Ising model on the two-sublattice honeycomb lattice, with J₁, J₂′, J₃, J₄ and J₅

The infinite two-sublattice honeycomb lattice consists of the integer points (x, y) with x − y ≡ 1 (type A) or 2 (type B) mod 3, with metric R² = x² + xy + y². Each site has a spin σ = ±1, and H = Σ J σᵢσⱼ, counting each pair once, with couplings labelled by symmetry class.

class | R² | example | pairs per site
1 | 1 | (1,0) to (0,1), A–B | 3/2
2′ | 3 | (2,0) to (0,1), B–B | 3/2
3 | 4 | (1,0) to (−1,0), A–B | 3/2
4 | 7 | (−2,0) to (0,1), A–B | 3
5 | 9 | (−2,0) to (1,0), A–A | 3/2

Bound the ground-state energy per site, E₀, for (J₁, J₂′, J₃, J₄, J₅) = (−8, −1, 4, 1, 3), (6, 1, 1, −1, 1), (10, 3, −1, −3, 1), (4, 1, −1, −1, 1) and (−6, 2, 1, 1, 1).

With spatial averages C = ⟨σᵢσⱼ⟩, the energy per site is E = (3/2)J₁C₁ + (3/2)J₂′C₂′ + (3/2)J₃C₃ + 3J₄C₄ + (3/2)J₅C₅. An inequality that holds in every state of a small cluster can be averaged over all the cluster's symmetry images. That makes it a linear constraint on these moments in any configuration, periodic or not. Below, a, b, c, … are the values on a cluster's sites, in order, and brackets give the classes of their pairs. Each step adds a constraint that the last optimum violates, and minimizes E again. The steps were picked from a wider search, with the final certificate known.

For (−8, −1, 4, 1, 3), E = −12C₁ − (3/2)C₂′ + 6C₃ + 3C₄ + (9/2)C₅. Term by term, E ≥ −27 at the moments (C₁, C₂′, C₃, C₄, C₅) = (1, 1, −1, −1, −1).
On the triangle a (0,−1), b (2,0), c (0,2) [bc in class 3; ab in 4; ac in 5], ⟨(a+b+c)²⟩ = 3 + 2C₃ + 2C₄ + 2C₅ ≥ 1, as the sum is odd, so L₁ = 1 + C₃ + C₄ + C₅ ≥ 0. It was −2 at the last optimum; now linear programming gives E ≥ −21 at (1, 1, −1, 1, −1).
On the right triangle a (−1,0), b (1,0), c (0,1) [bc in 1; ac in 2′; ab in 3], (a+b−c)² ≥ 1 gives L₂ = 1 − C₁ − C₂′ + C₃ ≥ 0. It was −2; now E ≥ −18 at (1, −1, −1, 1, −1).
On (1,0), (2,0), (0,1) [ab, ac in 1; bc in 2′], (b+c−a)² ≥ 1 gives L₃ = 1 − 2C₁ + C₂′ ≥ 0. It was −2; now E ≥ −15 at (1, 1, 1, −1, −1).
On (1,−3), (−2,0), (1,0) [all pairs in class 5], (a+b+c)² ≥ 1 gives L₄ = 1 + 3C₅ ≥ 0. It was −2; now E ≥ −38/3 at (7/9, 5/9, 1/3, −1, −1/3).
On (−1,0), (0,1), (0,2) [bc in 1; ab in 2′; ac in 4], (a−b+c)² ≥ 1 gives L₅ = 1 − C₁ − C₂′ + C₄ ≥ 0. It was −4/3; now E ≥ −34/3 at (5/9, 1/9, −1/3, −1/3, −1/3).
On a (0,−1), b (−1,0), c (1,0), d (0,1), e (0,2) [ab, cd, de in 1; ac, ce in a further class 2, with R² = 3; bd in 2′; ad, bc in 3; be in 4; ae in 5], ⟨(b+c+e−a−d)²⟩ = 5 − 6C₁ − 2C₂′ + 4C₃ + 2C₄ − 2C₅ ≥ 1, so L₆ = 2 − 3C₁ − C₂′ + 2C₃ + C₄ − C₅ ≥ 0. It was −4/9; now E ≥ −10 at (2/3, 1/3, 0, 0, −1/3).
The certificate is E + 10 = (3/2)L₃ + (5/2)L₄ + 3L₆, in which no term is negative. From above, a search of periodic cells suggests σ = −1 only where x − y ≡ 1, 2 mod 6 (4-site cell). Per cell 2 of 6, 4 of 6, 6 of 6, 4 of 12 and 4 of 6 pairs are antiparallel, and the moments are (1/3, −1/3, −1, 1/3, −1/3), so E₀ = −10.
Relative to the ordering energy (a uniformly random configuration’s energy minus this one’s), 10, the gap went 170%, 110%, 80%, 50%, 27%, 13%, 0, and dropping one constraint reopens it to 30% (L₃), 30% (L₄) or 13% (L₆). The simpler choice of σ = +1 everywhere has moments (1, 1, 1, 1, 1), so the certificate's nonzero term is L₄ = 4, and it lies (5/2)·4 = 10 above the lower bound.

For (6, 1, 1, −1, 1), E = 9C₁ + (3/2)C₂′ + (3/2)C₃ − 3C₄ + (3/2)C₅. With L₁ to L₆, E ≥ −31/2 at (−1, −1, −1, 1, −1/3).
On (0,−1), (0,1), (0,2) [bc in 1; ab in 3; ac in 5], (a+b+c)² ≥ 1 gives L₇ = 1 + C₁ + C₃ + C₅ ≥ 0. It was −4/3; now E ≥ −27/2 at (−1, −1, −1, 1, 1).
On the sites of L₃, (a+b+c)² ≥ 1 gives L₈ = 1 + 2C₁ + C₂′ ≥ 0. It was −2; now E ≥ −21/2 at (−1, 1, −1, 1, 1).
On the sites of L₅, (b+c−a)² ≥ 1 gives L₉ = 1 + C₁ − C₂′ − C₄ ≥ 0. It was −2; now E ≥ −15/2 at (−1/3, −1/3, −1, 1, 1/3).
On (2,0), (0,1), (1,3) [ab in 2′; ac, bc in 4], (a+b−c)² ≥ 1 gives L₁₀ = 1 + C₂′ − 2C₄ ≥ 0. It was −4/3; now E ≥ −27/4 at (−1/2, 0, −1, 1/2, 1/2).
On a (1,0), b (2,0), c (0,1), d (0,2), e (1,3) [ab, ac, cd in 1; ad, de in 2; bc in 2′; bd in 3; be, ce in 4; ae in 5], ⟨(a+b+c+d−e)²⟩ = 5 + 6C₁ + 2C₂′ + 2C₃ − 4C₄ − 2C₅ ≥ 1, so L₁₁ = 2 + 3C₁ + C₂′ + C₃ − 2C₄ − C₅ ≥ 0. It was −2; now E ≥ −13/2 at (−5/9, 1/9, −1/9, 1/3, −1/3).
The certificate is E + 13/2 = (1/2)L₄ + (3/4)L₇ + (9/4)L₈ + (3/2)L₉ + (3/4)L₁₁. Take σ = −1 only at (0,−1), (1,0), (2,0), (−1,1), (1,2), (0,4), with periods (3,−3), (3,3) (12-site cell). Per cell 14 of 18, 8 of 18, 10 of 18, 12 of 36 and 12 of 18 pairs are antiparallel, which matches the optimum, so E₀ = −13/2.
Relative to the ordering energy, 13/2, the gap went 138%, 108%, 62%, 15%, 3.8%, 0, and dropping one constraint reopens it to 3.8% (L₄), 7.7% (L₇), 31% (L₈), 31% (L₉) or 3.8% (L₁₁). For general couplings the multipliers are (2J₂′ + 3J₅ − J₁ − 2J₃ − 6J₄)/6 on L₄, (J₁ − 2J₂′ + 5J₃ + 6J₄)/4 on L₇, (3J₁ − 3J₃ + 6J₄)/4 on L₈, (J₁ − 2J₂′ − J₃)/2 on L₉ and (2J₂′ + J₃ − J₁ − 6J₄)/4 on L₁₁. Varying J₅ alone, the proof holds for J₅ ≥ 0. Below 0 the structure is beaten by σ = −1 on type A and σ = +1 on type B, with moments (−1, 1, −1, −1, 1).

For (10, 3, −1, −3, 1), E = 15C₁ + (9/2)C₂′ − (3/2)C₃ − 9C₄ + (3/2)C₅. With L₁ to L₁₁, E ≥ −14 at (−1/2, 0, 1, 1/2, −1/3).
On the sites of L₁, (a−b+c)² ≥ 1 gives L₁₂ = 1 − C₃ − C₄ + C₅ ≥ 0. It was −5/6; now E ≥ −51/4 at (−1/2, 0, 1, 1/2, 1/2).
On a (0,−1), b (1,−1), c (−1,0), d (1,0), e (2,0), f (−1,1), g (0,1), k (0,2), add these lines, whose means follow the arrows:
  2de + ac + bd + cf + fg + gk → 7C₁
  bc + be − eg → C₂′
  ag − 2ek → −C₃
  −(bk + ck) − 2(ae + ef) → −6C₄
  ak → C₅
  2af + fk − (ad + df + dk) → 0, in class 2
Over 2⁸ states the least sum is −6, so L₁₃ = 6 + 7C₁ + C₂′ − C₃ − 6C₄ + C₅ ≥ 0. It was −1; now E ≥ −57/5 at (−2/5, −1/5, 1, 2/5, 2/5).
On the sites of L₁₃, add:
  2(bd + de) + ab + ac + cf + dg + fg + gk → 10C₁
  bc + be + bg + cg → 4C₂′
  ag − bf − 2ek → −2C₃
  −(ae + bk) − 2ef → −4C₄
  ak → C₅
  2fk + af − dk − 2df → 0, in class 2
Over 2⁸ states the least sum is −7, so L₁₄ = 7 + 10C₁ + 4C₂′ − 2C₃ − 4C₄ + C₅ ≥ 0. It was −1; now E ≥ −91/8 at (−5/12, −1/6, 1/12, 5/12, −1/3).
On a (1,−1), b (1,0), c (2,0), d (0,1), e (2,1), f (0,2), g (1,2), add:
  4ab + 3(bc + bd + eg + fg) + ce + df → 18C₁
  4(cg + dg) + 3cd + 2(ac + ad) → 15C₂′
  2bg + cf + de → 4C₃
  −2(ae + af) → −4C₄
  2ef − (be + bf) → 0, in class 2
Over 2⁷ states the least sum is −11, so L₁₅ = 11 + 18C₁ + 15C₂′ + 4C₃ − 4C₄ ≥ 0. It was −1/3; now E ≥ −159/14 at (−3/7, −1/7, 1/7, 3/7, −1/7).
The certificate is E + 159/14 = (81/56)L₈ + (3/28)L₁₀ + (9/7)L₁₃ + (3/14)L₁₄ + (3/56)L₁₅. Take σ = −1 only where 4x − y ≡ 1, 2, 8, 10, 13, 16, 20 mod 21 (14-site √7×√7 cell). Per cell 15 of 21, 12 of 21, 9 of 21, 12 of 42 and 12 of 21 pairs are antiparallel, which matches the optimum, so E₀ = −159/14.
Relative to the ordering energy, 159/14, the gap went 23%, 12%, 0.38%, 0.16%, 0, and dropping one constraint reopens it to 1.2% (L₈), 5.7% (L₁₃), 0.38% (L₁₄) or 0.16% (L₁₅). Dropping just L₁₀ costs nothing. As C₃ = 1/7 − (33/28)L₈ − (9/14)L₁₀ + (2/7)L₁₃ − (2/7)L₁₄ + (5/28)L₁₅, any configuration within ε of E₀ has 1/7 − 6ε ≤ C₃ ≤ 1/7 + (10/3)ε.

For (4, 1, −1, −1, 1), E = 6C₁ + (3/2)C₂′ − (3/2)C₃ − 3C₄ + (3/2)C₅. With L₁ to L₁₅, E ≥ −5 at (−2/3, 1/3, 2/3, 0, −1/3).
On a (1,0), b (2,0), c (0,1), d (1,2), e (1,3) [ab, ac, de in 1; bc, bd, cd in 2′; ad in 3; be, ce in 4; ae in 5], ⟨(a+b+c−d−e)²⟩ = 5 + 6C₁ − 2C₂′ − 2C₃ − 4C₄ − 2C₅ ≥ 1, so L₁₆ = 2 + 3C₁ − C₂′ − C₃ − 2C₄ − C₅ ≥ 0. It was −2/3; now E ≥ −43/9 at (−4/9, −1/27, 8/27, 10/27, −1/3).
On a (1,−1), b (1,0), c (2,0), d (−1,1), e (0,2) [ab, bc in 1; bd, be, de in 2; ac in 2′; ad, ce in 3; ae, cd in 4], ⟨(a+b+c−d−e)²⟩ = 5 + 4C₁ + 2C₂′ − 4C₃ − 4C₄ − 2C₂ ≥ 1, so 2 + 2C₁ + C₂′ − 2C₃ − 2C₄ − C₂ ≥ 0. On a (−1,0), b (1,0), c (0,1), d (−2,2), e (0,2) [bc, ce in 1; be in 2; ac, ad, cd in 2′; ab, de in 3; ae, bd in 4], ⟨(b+c+e−a−d)²⟩ = 5 + 4C₁ − 2C₂′ − 4C₃ − 4C₄ + 2C₂ ≥ 1, so 2 + 2C₁ − C₂′ − 2C₃ − 2C₄ + C₂ ≥ 0. Adding these two cancels C₂ and leaves 4 + 4C₁ − 4C₃ − 4C₄ ≥ 0, or L₁₇ = 1 + C₁ − C₃ − C₄ ≥ 0. It was −1/9; now E ≥ −19/4 at (−1/2, 0, 1/6, 1/3, −1/3).
The certificate is E + 19/4 = (7/16)L₄ + (21/16)L₈ + (9/32)L₁₃ + (3/32)L₁₆ + (9/8)L₁₇. Take σ = −1 only where 4x − y ≡ 1, 4, 7, 10, 14, 17, 20, 23 mod 24 (16-site cell). Per cell 18 of 24, 12 of 24, 10 of 24, 16 of 48 and 16 of 24 pairs are antiparallel, which matches the optimum, so E₀ = −19/4.
Relative to the ordering energy, 19/4, the gap went 5.3%, 0.58%, 0, and dropping one constraint reopens it to 7.4% (L₄), 0.58% (L₁₃), 0.48% (L₁₆) or 0.58% (L₁₇). Dropping just L₈ costs nothing. For general couplings the multipliers are (3J₁ − 6J₂′ − J₃ + 8J₄ + 8J₅)/16 on L₄, (9J₁ + 6J₂′ − 3J₃ + 24J₄)/16 on L₈, (6J₂′ + 9J₃ − 3J₁ − 24J₄)/32 on L₁₃, (15J₁ − 30J₂′ + 3J₃ + 24J₄)/32 on L₁₆ and (6J₂′ − 3J₁ − 15J₃)/8 on L₁₇. Varying J₅ alone, the proof holds for J₅ ≥ 1/8. Below 1/8 the structure is beaten by σ = −1 only where 4x − y ≡ 1, 2, 8, 10, 13, 16, 20 mod 21 (14-site √7×√7 cell), with moments (−3/7, −1/7, 1/7, 3/7, −1/7).

For (−6, 2, 1, 1, 1), E = −9C₁ + 3C₂′ + (3/2)C₃ + 3C₄ + (3/2)C₅. With L₁ to L₁₇, E ≥ −7 at (1/3, −1/3, −1/9, −1, 1/9).
On the sites of L₁₀, (a+b+c)² ≥ 1 gives L₁₈ = 1 + C₂′ + 2C₄ ≥ 0. It was −4/3; now E ≥ −27/4 at (1/2, 0, −1/6, −1/2, −1/3).
On the sites of L₁₆, ⟨(b+c+e−a−d)²⟩ = 5 − 6C₁ − 2C₂′ + 2C₃ + 4C₄ − 2C₅ ≥ 1, so L₁₉ = 2 − 3C₁ − C₂′ + C₃ + 2C₄ − C₅ ≥ 0. It was −1/3; now E ≥ −13/2 at (4/9, −1/9, −2/9, −4/9, −1/3).
On a (1,−1), b (1,0), c (2,0), d (−1,1), e (0,2) [ab, bc in 1; bd, be, de in 2; ac in 2′; ad, ce in 3; ae, cd in 4], ⟨(a−b+c+d+e)²⟩ = 5 − 4C₁ + 2C₂′ + 4C₃ + 4C₄ − 2C₂ ≥ 1, so 2 − 2C₁ + C₂′ + 2C₃ + 2C₄ − C₂ ≥ 0. On a (−1,0), b (1,0), c (0,1), d (−2,2), e (0,2) [bc, ce in 1; be in 2; ac, ad, cd in 2′; ab, de in 3; ae, bd in 4], ⟨(a+b−c+d+e)²⟩ = 5 − 4C₁ − 2C₂′ + 4C₃ + 4C₄ + 2C₂ ≥ 1, so 2 − 2C₁ − C₂′ + 2C₃ + 2C₄ + C₂ ≥ 0. Adding these two cancels C₂ and leaves 4 − 4C₁ + 4C₃ + 4C₄ ≥ 0, or L₂₀ = 1 − C₁ + C₃ + C₄ ≥ 0. It was −1/9; now E ≥ −32/5 at (7/15, −1/15, −1/15, −7/15, −1/3).
On the sites of L₁₃, add:
  −(ac + bd + cf + fg + gk) − 2de → −7C₁
  bc + be − eg → C₂′
  2ek − ag → C₃
  2(ae + ef) + bk + ck → 6C₄
  ak → C₅
  2af + fk − (ad + df + dk) → 0, in class 2
Over 2⁸ states the least sum is −6, so L₂₁ = 6 − 7C₁ + C₂′ + C₃ + 6C₄ + C₅ ≥ 0. It was −8/15; now E ≥ −25/4 at (1/2, 0, −1/6, −1/3, −1/3).
The certificate is E + 25/4 = (45/16)L₃ + (7/16)L₄ + (3/32)L₁₉ + (9/8)L₂₀ + (9/32)L₂₁. Take σ = −1 only where 4x − y ≡ 1, 2, 4, 5, 7, 8, 10, 11 mod 24 (16-site cell). Per cell 6 of 24, 12 of 24, 14 of 24, 32 of 48 and 16 of 24 pairs are antiparallel, which matches the optimum, so E₀ = −25/4.
Relative to the ordering energy, 25/4, the gap went 12%, 8.0%, 4.0%, 2.4%, 0, and dropping one constraint reopens it to 58% (L₃), 5.6% (L₄), 0.21% (L₁₉), 2.4% (L₂₀) or 2.4% (L₂₁). As C₃ = −1/6 + (1/8)L₃ + (1/24)L₄ − (1/16)L₁₉ + (5/4)L₂₀ − (3/16)L₂₁, any configuration within ε of E₀ has −1/6 − (2/3)ε ≤ C₃ ≤ −1/6 + (10/9)ε.

The searches whose results were kept took 0.9 s.